Turning an unconverged T2′ solve into a rigorous bound

Example 1: formaldehyde oxide, in 6-31G

Formaldehyde oxide (CH₂O₂, SMILES C=[O+][O-], with its heavy atoms numbered from the left). Its nuclei are fixed at these points, in Å:
C 0.179 −1.065 0
O2 −0.433 0.028 0
O3 0.196 1.156 0
H4 1.261 −1.138 0
H5 −0.443 −1.946 0
We keep 18 electrons in 28 localized RHF/6-31G orbitals, and freeze 6 core electrons. Filled in Hartree–Fock: 1 = σ(C–O2), 2 = πz(C–O2), 3 = σ(C–H4), 4 = σ(C–H5), 5 = sp(O2), 6 = σ(O2–O3), 7 = s(O3), 8 = p(O3), 9 = pz(O3). Empty: 10 = σ*(C–O2), 11 = πz*(C–O2), 12 = σ*(C–H4), 13 = σ*(C–H5), 14 = σ*(O2–O3). Outer (empty, and beyond the valence shells): 15–18 = s, px, py, pz on C; 19–22 = s, px, py, pz on O2; 23–26 = s, px, py, pz on O3; 27 = s on H4; 28 = s on H5.

H is the Hamiltonian in these orbitals, defined by its integrals rounded to doubles, and E₀ is its lowest singlet energy, in this finite basis and not the continuum. Energies are in millihartree, measured from the Hartree–Fock energy, rounded to −188.46007 hartree. Hartree–Fock means the solution that our iterations reach, which need not be the lowest. Bounds are proved, rounding errors included, and other numbers are only computed. The bounds are rounded outwards, and the windows between them come from the printed numbers. A solve can stop short of its optimum, usually by under 0.1 millihartree, so two solves of the same program can differ slightly.

A lower bound L comes from a semidefinite program that writes H − L as a sum of squares, plus terms that vanish at this electron number and spin. The P, Q and G conditions supply the squares O†O in which O is a sum of terms a_p a_q (P), of terms a†_p a†_q (Q), or of terms a†_p a_q and a constant (G). The T2′ condition supplies (C + u)†(C + u) + (C + v)(C + v)†, whose three-body parts cancel. Here C is a sum of cubic terms a†_p a_q a_r, and u and v are sums of single annihilators. We use the doublet part of T2′, in which C has spin ½ and is a sum of terms E_pq a_r, where E_pq = a†_p↑ a_q↑ + a†_p↓ a_q↓. The dual program minimizes the energy over one- and two-electron density matrices that give the vanishing terms a zero mean and no allowed square a negative one. No real state need have these relaxed density matrices.

An upper bound comes from a trial state, for which we try two or more choices of orbitals and starting point, suggested by a rough solve with T2′, and keep the most promising. Apart from the bound, we compute the state's second-order perturbation correction, from a random sample of its terms if there are too many to sum.

A selected-CI trial state of about 1 million determinants in localized orbitals gives E₀ ≤ −375.9, and second-order perturbation theory would lower its energy by 4.9. P, Q and G give E₀ ≥ −487.5, so the window between the bounds is 111.6 wide.

An iterative solver never satisfies the identity exactly. Any coefficients prove some bound. Subtract the Q, G and T2′ squares and the vanishing terms from H, choosing the latter so that no one-electron part is left. What remains is a constant c plus a sum over pairs of electrons of one two-electron operator K, which in an exact certificate would be the Gram matrix of the P squares. Each pair contributes at least K's lowest eigenvalue λ for its spin. A singlet of N = 18 electrons has N(N + 2)/8 = 45 singlet pairs and 3N(N − 2)/8 = 108 triplet pairs. So E₀ ≥ c + 45 λ(singlet) + 108 λ(triplet). In the tables we round c and each λ down, and work out that bound from them.

We add T2′, and solve with an augmented Lagrangian method that works on the squares' coefficients directly. It penalizes the identity's squared error, its Lagrange multipliers are the density matrices, and each step is one quasi-Newton update. We stop after various numbers of steps. The energy of the density matrices is no bound, as they aren't yet feasible or optimal.
steps | energy of the density matrices | c | λ(singlet) | λ(triplet) | E₀ ≥
20 | −364.0 | −1140.26 | −63.7 | −28.2 | −7052.4
45 | −382.0 | −548.58 | −16.0 | −4.76 | −1782.7
75 | −383.5 | −413.71 | −6.83 | −1.86 | −922.0
115 | −385.8 | −388.54 | −3.30 | −0.966 | −641.4
165 | −386.0 | −379.57 | −1.77 | −0.500 | −513.3
225 | −387.7 | −378.31 | −1.83 | −0.700 | −536.3
380 | −386.4 | −384.90 | −0.657 | −0.135 | −429.1
620 | −385.9 | −385.97 | −1.90 | −0.106 | −483.0
860 | −386.0 | −385.86 | −0.451 | −0.0421 | −410.8

Look at step 75, where the eigenvalues cost about 45·6.83 + 108·1.86 = 508.2. That assumes that every pair sits in K's lowest eigenvector. Here are its three lowest for each spin, with their largest components on pairs of orbitals, and the number of pairs that the trial state has in each.
spin | eigenvalue | largest components | pairs in the trial state
singlet | −6.83 | 0.55 (11,9) − 0.49 (9,9) + 0.41 (11,11) | 0.71
singlet | −3.65 | 0.48 (11,11) − 0.33 (11,2) − 0.20 (11,9) | 0.13
singlet | −3.39 | 0.38 (14,7) + 0.34 (7,7) − 0.27 (14,6) | 0.29
triplet | −1.86 | 0.76 (11,8) − 0.33 (9,8) + 0.25 (24,9) | 0.73
triplet | −1.78 | 0.72 (14,8) − 0.47 (8,7) + 0.37 (8,6) | 1.31
triplet | −1.46 | 0.53 (11,1) − 0.32 (11,10) − 0.29 (14,11) | 0.81

One remedy bounds the remainder with P, Q and G in place of P alone. We hold that step's T2′ squares fixed, multiply their sum by a factor θ, and solve the cheaper program for the other squares. Taking θ below 1 leaves a share of H to absorb the error. For an exact certificate it would cost at most (1 − θ) times the gain of T2′ over P, Q and G.
θ | E₀ ≥ | window
1 | −448.5 | 72.6
0.995 | −426.8 | 50.9
0.97 | −412.0 | 36.1
0.95 | −409.3 | 33.4
0.8 | −412.2 | 36.3

Another remedy repairs the identity. From step 75 we stop optimizing the bound, and only minimize the identity's squared error over the coefficients of all the squares.
repair steps | c | λ(singlet) | λ(triplet) | E₀ ≥
2 | −400.21 | −6.33 | −1.94 | −894.6
5 | −395.48 | −5.59 | −1.40 | −798.3
10 | −396.06 | −1.90 | −0.361 | −520.6
20 | −392.10 | −0.0208 | −0.0095 | −394.1
40 | −392.03 | −0.0001 | −0.0001 | −392.1

Such a direct repair can cost the bound more than it needs to. A gradual one first goes on optimizing with the density matrices held fixed, while it raises the penalty on the error in three stages of 40 steps. Here are both, from each stop. From the 30th repair step on we check the bound now and then, until the error is negligible or we reach 300 steps, and give the best.
steps | E₀ ≥, after a direct repair | after a gradual one
20 | −502.0 | −391.8
45 | −411.2 | −387.9
75 | −392.1 | −387.1
115 | −387.3 | −386.8
165 | −386.6 | −386.5
225 | −386.4 | −386.3
380 | −386.1 | −386.1
620 | −386.1 | −386.1
860 | −386.1 | −386.1
A converged solve gives E₀ ≥ −386.1, a window of 10.2.

Example 2: ketene, in 3-21G

The definitions and methods carry over from above, with every symbol now referring to this example.

Ketene (C₂H₂O, SMILES C=C=O, with its heavy atoms numbered from the left). Its nuclei are fixed at these points, in Å:
C1 0 0 1.192
C2 0 0 −0.097
O 0 0 −1.258
H4 0 −0.917 1.747
H5 0 0.917 1.747
We keep 16 electrons in 28 localized RHF/3-21G orbitals, and freeze 6 core electrons. Filled in Hartree–Fock: 1 = σ(C1–C2), 2 = πx(C1–C2), 3 = σ(C1–H4), 4 = σ(C1–H5), 5 = σ(C2–O), 6 = πy(C2–O), 7 = sp(O), 8 = px(O). Empty: 9 = σ*(C1–C2), 10 = πx*(C1–C2–O), 11 = σ*(C1–H4), 12 = σ*(C1–H5), 13 = σ*(C2–O), 14 = πy*(C2–O). Outer (empty, and beyond the valence shells): 15–18 = s, px, py, pz on C1; 19–22 = s, px, py, pz on C2; 23–26 = s, px, py, pz on O; 27 = s on H4; 28 = s on H5.

Energies are in millihartree, measured from the Hartree–Fock energy, rounded to −150.87634 hartree.

A selected-CI trial state of about 2 million determinants in localized orbitals gives E₀ ≤ −320.9, and second-order perturbation theory would lower its energy by 1.8. P, Q and G give E₀ ≥ −410.9, so the window between the bounds is 90.0 wide.

A singlet of N = 16 electrons has N(N + 2)/8 = 36 singlet pairs and 3N(N − 2)/8 = 84 triplet pairs. So E₀ ≥ c + 36 λ(singlet) + 84 λ(triplet).

We add T2′, and solve with an augmented Lagrangian method that works on the squares' coefficients directly. We stop after various numbers of steps.
steps | energy of the density matrices | c | λ(singlet) | λ(triplet) | E₀ ≥
20 | −310.7 | −1034.06 | −57.4 | −24.7 | −5175.3
45 | −324.0 | −426.89 | −11.5 | −3.82 | −1161.8
75 | −324.2 | −338.68 | −2.95 | −1.76 | −592.8
115 | −328.1 | −315.17 | −2.31 | −0.662 | −454.0
165 | −327.0 | −313.97 | −2.38 | −0.502 | −441.9
225 | −326.0 | −321.45 | −1.19 | −0.326 | −391.7
380 | −325.2 | −325.50 | −0.309 | −0.0263 | −338.9

Look at step 45, where the eigenvalues cost about 36·11.5 + 84·3.82 = 734.9.
spin | eigenvalue | largest components | pairs in the trial state
singlet | −11.5 | 0.69 (14,14) − 0.36 (6,6) + 0.25 (14,12) | 0.23
singlet | −9.68 | 0.81 (10,10) − 0.30 (2,2) − 0.25 (20,10) | 0.26
singlet | −6.77 | 0.76 (14,10) − 0.31 (11,10) + 0.26 (12,10) | 0.081
triplet | −3.82 | 0.57 (10,1) − 0.42 (9,2) + 0.31 (10,9) | 0.15
triplet | −3.76 | 0.68 (14,7) + 0.33 (13,6) − 0.24 (23,6) | 0.23
triplet | −3.25 | 0.54 (14,10) + 0.38 (10,6) + 0.35 (14,8) | 0.43

One remedy bounds the remainder with P, Q and G in place of P alone.
θ | E₀ ≥ | window
1 | −484.9 | 164.0
0.99 | −438.3 | 117.4
0.98 | −413.2 | 92.3
0.97 | −396.7 | 75.8
0.9 | −347.3 | 26.4

Another remedy repairs the identity. From step 45 we stop optimizing the bound, and only minimize the identity's squared error over the coefficients of all the squares.
repair steps | c | λ(singlet) | λ(triplet) | E₀ ≥
2 | −382.90 | −6.32 | −1.99 | −777.6
5 | −333.16 | −1.65 | −0.552 | −439.0
10 | −329.15 | −0.280 | −0.0571 | −344.1
20 | −328.68 | −0.0035 | −0.0016 | −329.0
40 | −328.67 | −0.0001 | −0.0001 | −328.7

steps | E₀ ≥, after a direct repair | after a gradual one
20 | −367.5 | −327.6
45 | −328.7 | −326.3
75 | −326.1 | −325.9
115 | −325.7 | −325.6
165 | −325.5 | −325.5
225 | −325.4 | −325.4
380 | −325.4 | −325.4
A converged solve gives E₀ ≥ −325.4, a window of 4.5.

Example 3: the molecule CH₃BO₂ (SMILES OB1CO1) with its B–O1–H5 angle at 120°, in 3-21G

The definitions and methods carry over from above, with every symbol now referring to this example.

The molecule CH₃BO₂ (SMILES OB1CO1, with its heavy atoms numbered from the left), with its B–O1–H5 angle set to 120°. Its nuclei are fixed at these points, in Å:
O1 0.321 −1.562 0
B 0.013 −0.274 0
C −0.929 0.903 0
O4 0.548 0.954 0
H5 1.24 −1.835 0
H6 −1.344 1.326 0.906
H7 −1.344 1.326 −0.906
We keep 22 electrons in 38 localized RHF/3-21G orbitals, and freeze 8 core electrons. Filled in Hartree–Fock: 1 = sp(O1), 2 = pz(O1), 3 = σ(O1–B), 4 = σ(O1–H5), 5 = σ(B–C), 6 = σ(B–O4), 7 = σ(C–O4), 8 = σ(C–H6), 9 = σ(C–H7), 10 = sp(O4), 11 = pz(O4). Empty: 12 = σ*(O1–B), 13 = σ*(O1–H5), 14 = pz(B), 15 = σ*(B–C), 16 = σ*(B–O4), 17 = σ*(C–O4), 18 = σ*(C–H6), 19 = σ*(C–H7). Outer (empty, and beyond the valence shells): 20–23 = s, px, py, pz on O1; 24–27 = s, px, py, pz on B; 28–31 = s, px, py, pz on C; 32–35 = s, px, py, pz on O4; 36 = s on H5; 37 = s on H6; 38 = s on H7.

Energies are in millihartree, measured from the Hartree–Fock energy, rounded to −212.86859 hartree.

A selected-CI trial state of about 500,000 determinants in localized orbitals gives E₀ ≤ −389.4, and second-order perturbation theory would lower its energy by 15.4. P, Q and G give E₀ ≥ −519.7, so the window between the bounds is 130.3 wide.

A singlet of N = 22 electrons has N(N + 2)/8 = 66 singlet pairs and 3N(N − 2)/8 = 165 triplet pairs. So E₀ ≥ c + 66 λ(singlet) + 165 λ(triplet).

We add T2′, and solve with an augmented Lagrangian method that works on the squares' coefficients directly. We stop after various numbers of steps.
steps | energy of the density matrices | c | λ(singlet) | λ(triplet) | E₀ ≥
20 | −419.3 | −1178.56 | −30.2 | −22.2 | −6834.8
45 | −403.7 | −569.77 | −9.77 | −3.05 | −1717.9
75 | −406.9 | −443.92 | −11.1 | −2.52 | −1592.4
115 | −406.5 | −412.89 | −2.32 | −1.38 | −793.8
165 | −408.6 | −416.55 | −2.87 | −0.633 | −710.5
225 | −408.1 | −402.89 | −4.05 | −0.554 | −761.6
380 | −408.8 | −408.10 | −0.416 | −0.0364 | −441.6

Look at step 165, where the eigenvalues cost about 66·2.87 + 165·0.633 = 293.9.
spin | eigenvalue | largest components | pairs in the trial state
singlet | −2.87 | 0.23 (31,27) + 0.22 (31,24) − 0.22 (38,24) | 0.000
singlet | −2.10 | 0.22 (38,24) + 0.19 (27,20) − 0.18 (24,23) | 0.000
singlet | −1.95 | 0.38 (25,20) − 0.28 (25,22) − 0.18 (19,19) | 0.004
triplet | −0.633 | 0.59 (17,13) + 0.55 (36,17) + 0.22 (36,15) | 0.014
triplet | −0.567 | 0.55 (17,2) − 0.44 (17,1) + 0.25 (7,2) | 0.72
triplet | −0.546 | 0.43 (17,1) + 0.43 (17,2) + 0.26 (11,10) | 0.82

One remedy bounds the remainder with P, Q and G in place of P alone.
θ | E₀ ≥ | window
1 | −441.6 | 52.2
0.995 | −411.0 | 21.6
0.97 | −411.7 | 22.3
0.95 | −413.4 | 24.0
0.9 | −418.1 | 28.7

Another remedy repairs the identity. From step 165 we stop optimizing the bound, and only minimize the identity's squared error over the coefficients of all the squares.
repair steps | c | λ(singlet) | λ(triplet) | E₀ ≥
2 | −407.82 | −1.50 | −0.469 | −584.3
5 | −409.53 | −0.420 | −0.101 | −454.0
10 | −409.17 | −0.0577 | −0.0167 | −415.8
20 | −408.98 | −0.0027 | −0.0010 | −409.4
40 | −408.99 | −0.0001 | −0.0001 | −409.1

steps | E₀ ≥, after a direct repair | after a gradual one
20 | −462.7 | −414.5
45 | −413.0 | −410.5
75 | −410.3 | −409.7
115 | −409.3 | −409.1
165 | −409.0 | −409.0
225 | −408.9 | −408.9
380 | −408.8 | −408.8
A converged solve gives E₀ ≥ −408.8, a window of 19.4.

Example 4: vinylsilane with its C1–C2–Si–H7 dihedral at 60°, in 6-31G

The definitions and methods carry over from above, with every symbol now referring to this example.

Vinylsilane (C₂H₆Si, SMILES C=C[SiH3], with its heavy atoms numbered from the left), turned about its C2–Si bond so that the dihedral C1–C2–Si–H7 is 60° (from 121°). Its nuclei are fixed at these points, in Å:
C1 0.703 0.107 −1.629
C2 −0.233 0.384 −0.735
Si −0.234 −0.206 1.052
H4 0.665 0.467 −2.647
H5 1.56 −0.498 −1.381
H6 −1.07 0.999 −1.047
H7 0.969 0.302 1.719
H8 −0.249 −1.668 1.09
H9 −1.421 0.327 1.727
We keep 18 electrons in 36 localized RHF/6-31G orbitals, and freeze 14 core electrons. Filled in Hartree–Fock: 1 = σ(C1–C2), 2 = π(C1–C2), 3 = σ(C1–H4), 4 = σ(C1–H5), 5 = σ(C2–Si), 6 = σ(C2–H6), 7 = σ(Si–H7), 8 = σ(Si–H8), 9 = σ(Si–H9). Empty: 10 = σ*(C1–C2), 11 = π*(C1–C2), 12 = σ*(C1–H4), 13 = σ*(C1–H5), 14 = σ*(C2–Si), 15 = σ*(C2–H6), 16 = σ*(Si–H7), 17 = σ*(Si–H8), 18 = σ*(Si–H9). Outer (empty, and beyond the valence shells): 19–22 = s, px, py, pz on C1; 23–26 = s, px, py, pz on C2; 27–30 = s, px, py, pz on Si; 31 = s on H4; 32 = s on H5; 33 = s on H6; 34 = s on H7; 35 = s on H8; 36 = s on H9.

Energies are in millihartree, measured from the Hartree–Fock energy, rounded to −368.03114 hartree.

A selected-CI trial state of about 1 million determinants in localized orbitals gives E₀ ≤ −275.9, and second-order perturbation theory would lower its energy by 4.5. P, Q and G give E₀ ≥ −372.7, so the window between the bounds is 96.8 wide.

A singlet of N = 18 electrons has N(N + 2)/8 = 45 singlet pairs and 3N(N − 2)/8 = 108 triplet pairs. So E₀ ≥ c + 45 λ(singlet) + 108 λ(triplet).

We add T2′, and solve with an augmented Lagrangian method that works on the squares' coefficients directly. We stop after various numbers of steps.
steps | energy of the density matrices | c | λ(singlet) | λ(triplet) | E₀ ≥
20 | −277.3 | −1097.66 | −37.7 | −18.7 | −4813.8
45 | −278.9 | −426.36 | −15.4 | −3.99 | −1550.3
75 | −285.8 | −292.65 | −3.62 | −0.828 | −545.0
115 | −284.1 | −282.82 | −4.15 | −0.414 | −514.3
165 | −283.9 | −279.58 | −2.16 | −0.471 | −427.7
225 | −283.6 | −281.96 | −2.48 | −0.224 | −417.8
380 | −283.8 | −283.51 | −0.260 | −0.0202 | −297.4

Look at step 75, where the eigenvalues cost about 45·3.62 + 108·0.828 = 252.3.
spin | eigenvalue | largest components | pairs in the trial state
singlet | −3.62 | 0.73 (11,11) − 0.49 (2,2) + 0.20 (21,11) | 0.38
singlet | −2.43 | 0.32 (27,12) + 0.27 (19,11) + 0.22 (31,15) | 0.002
singlet | −2.29 | 0.32 (27,13) + 0.19 (30,13) − 0.19 (19,11) | 0.003
triplet | −0.828 | 0.56 (11,5) + 0.41 (14,2) − 0.37 (11,1) | 0.25
triplet | −0.755 | 0.54 (11,1) − 0.32 (11,6) − 0.26 (10,2) | 0.31
triplet | −0.727 | 0.50 (17,3) + 0.45 (16,3) + 0.39 (18,3) | 0.29

One remedy bounds the remainder with P, Q and G in place of P alone.
θ | E₀ ≥ | window
1 | −317.6 | 41.7
0.99 | −293.4 | 17.5
0.97 | −289.3 | 13.4
0.9 | −292.5 | 16.6
0.8 | −300.5 | 24.6

Another remedy repairs the identity. From step 75 we stop optimizing the bound, and only minimize the identity's squared error over the coefficients of all the squares.
repair steps | c | λ(singlet) | λ(triplet) | E₀ ≥
2 | −294.60 | −2.24 | −0.522 | −451.8
5 | −286.29 | −0.692 | −0.142 | −332.8
10 | −284.32 | −0.0569 | −0.0214 | −289.2
20 | −284.53 | −0.0008 | −0.0005 | −284.7
40 | −284.52 | −0.0001 | −0.0001 | −284.6

steps | E₀ ≥, after a direct repair | after a gradual one
20 | −324.6 | −286.1
45 | −286.7 | −284.7
75 | −284.6 | −284.3
115 | −284.1 | −284.1
165 | −284.0 | −283.9
225 | −283.9 | −283.9
380 | −283.9 | −283.9
A converged solve gives E₀ ≥ −283.9, a window of 8.0.

Example 5: metaboric acid with its O1–B bond stretched to 2.80 Å, in cc-pVDZ

The definitions and methods carry over from above, with every symbol now referring to this example.

Metaboric acid (BHO₂, SMILES OB=O, with its heavy atoms numbered from the left), with its O1–B bond stretched from 1.30 to 2.80 Å. Its nuclei are fixed at these points, in Å:
O1 0.171 −2.059 0
B −0.047 0.732 0
O3 −0.066 1.929 0
H −0.6 −2.619 0
We keep 16 electrons in 44 localized RHF/cc-pVDZ orbitals, and freeze 6 core electrons. Filled in Hartree–Fock: 1 = sp(O1), 2 = pz(O1), 3 = σ(O1–B), 4 = σ(O1–H), 5 = σ(B–O3), 6 = π(B–O3), 7 = πz(B–O3), 8 = sp(O3). Empty: 9 = σ*(O1–B), 10 = σ*(O1–H), 11 = σ*(B–O3), 12 = π*(B–O3), 13 = πz*(B–O3). Outer (empty, and beyond the valence shells): 14–22 = s, px, py, pz, dxy, dyz, dz², dxz, dx²−y² on O1; 23–31 = s, px, py, pz, dxy, dyz, dz², dxz, dx²−y² on B; 32–40 = s, px, py, pz, dxy, dyz, dz², dxz, dx²−y² on O3; 41–44 = s, px, py, pz on H.

Energies are in millihartree, measured from the Hartree–Fock energy, rounded to −174.78526 hartree.

A selected-CI trial state of about 1 million determinants in localized orbitals gives E₀ ≤ −554.5, and second-order perturbation theory would lower its energy by 11.9. P, Q and G give E₀ ≥ −683.9, so the window between the bounds is 129.4 wide.

A singlet of N = 16 electrons has N(N + 2)/8 = 36 singlet pairs and 3N(N − 2)/8 = 84 triplet pairs. So E₀ ≥ c + 36 λ(singlet) + 84 λ(triplet).

We add T2′, and solve with an augmented Lagrangian method that works on the squares' coefficients directly. We stop after various numbers of steps.
steps | energy of the density matrices | c | λ(singlet) | λ(triplet) | E₀ ≥
20 | −500.8 | −1309.86 | −84.5 | −25.1 | −6460.3
45 | −554.0 | −734.63 | −42.3 | −7.35 | −2874.9
75 | −571.3 | −598.45 | −19.0 | −3.58 | −1583.2
115 | −579.8 | −581.32 | −6.75 | −1.69 | −966.3
165 | −570.4 | −582.77 | −2.12 | −0.865 | −731.8
225 | −568.7 | −575.54 | −3.57 | −0.931 | −782.3
380 | −573.5 | −575.20 | −0.507 | −0.315 | −620.0
620 | −571.4 | −572.28 | −3.41 | −0.623 | −747.4
860 | −573.5 | −572.94 | −0.751 | −0.117 | −609.9

Look at step 115, where the eigenvalues cost about 36·6.75 + 84·1.69 = 385.0.
spin | eigenvalue | largest components | pairs in the trial state
singlet | −6.75 | 0.77 (9,9) − 0.28 (23,9) − 0.23 (3,3) | 0.43
singlet | −5.06 | 0.26 (28,12) − 0.26 (30,11) + 0.26 (30,25) | 0.000
singlet | −4.99 | 0.32 (26,13) − 0.26 (29,23) + 0.20 (40,36) | 0.001
triplet | −1.69 | 0.79 (9,7) + 0.34 (35,9) + 0.31 (13,9) | 0.59
triplet | −1.68 | 0.77 (9,6) + 0.33 (33,9) + 0.32 (12,9) | 0.56
triplet | −1.46 | 0.64 (9,8) + 0.25 (34,9) + 0.25 (32,9) | 0.48

One remedy bounds the remainder with P, Q and G in place of P alone.
θ | E₀ ≥ | window
1 | −620.1 | 65.6
0.995 | −605.1 | 50.6
0.99 | −602.8 | 48.3
0.97 | −598.7 | 44.2
0.8 | −600.9 | 46.4

Another remedy repairs the identity. From step 115 we stop optimizing the bound, and only minimize the identity's squared error over the coefficients of all the squares.
repair steps | c | λ(singlet) | λ(triplet) | E₀ ≥
2 | −583.24 | −7.59 | −1.50 | −982.5
5 | −586.45 | −6.94 | −0.904 | −912.3
10 | −592.10 | −2.34 | −0.389 | −709.1
20 | −587.18 | −0.858 | −0.147 | −630.5
40 | −586.78 | −0.163 | −0.0242 | −594.7
80 | −586.74 | −0.0018 | −0.0003 | −586.9
160 | −586.74 | −0.0001 | −0.0001 | −586.8

steps | E₀ ≥, after a direct repair | after a gradual one
20 | −857.1 | −594.8
45 | −679.7 | −584.1
75 | −610.5 | −579.9
115 | −586.8 | −577.1
165 | −577.4 | −575.3
225 | −575.3 | −574.5
380 | −574.0 | −573.9
620 | −573.6 | −573.5
860 | −573.5 | −573.5
A converged solve gives E₀ ≥ −573.6, a window of 19.1.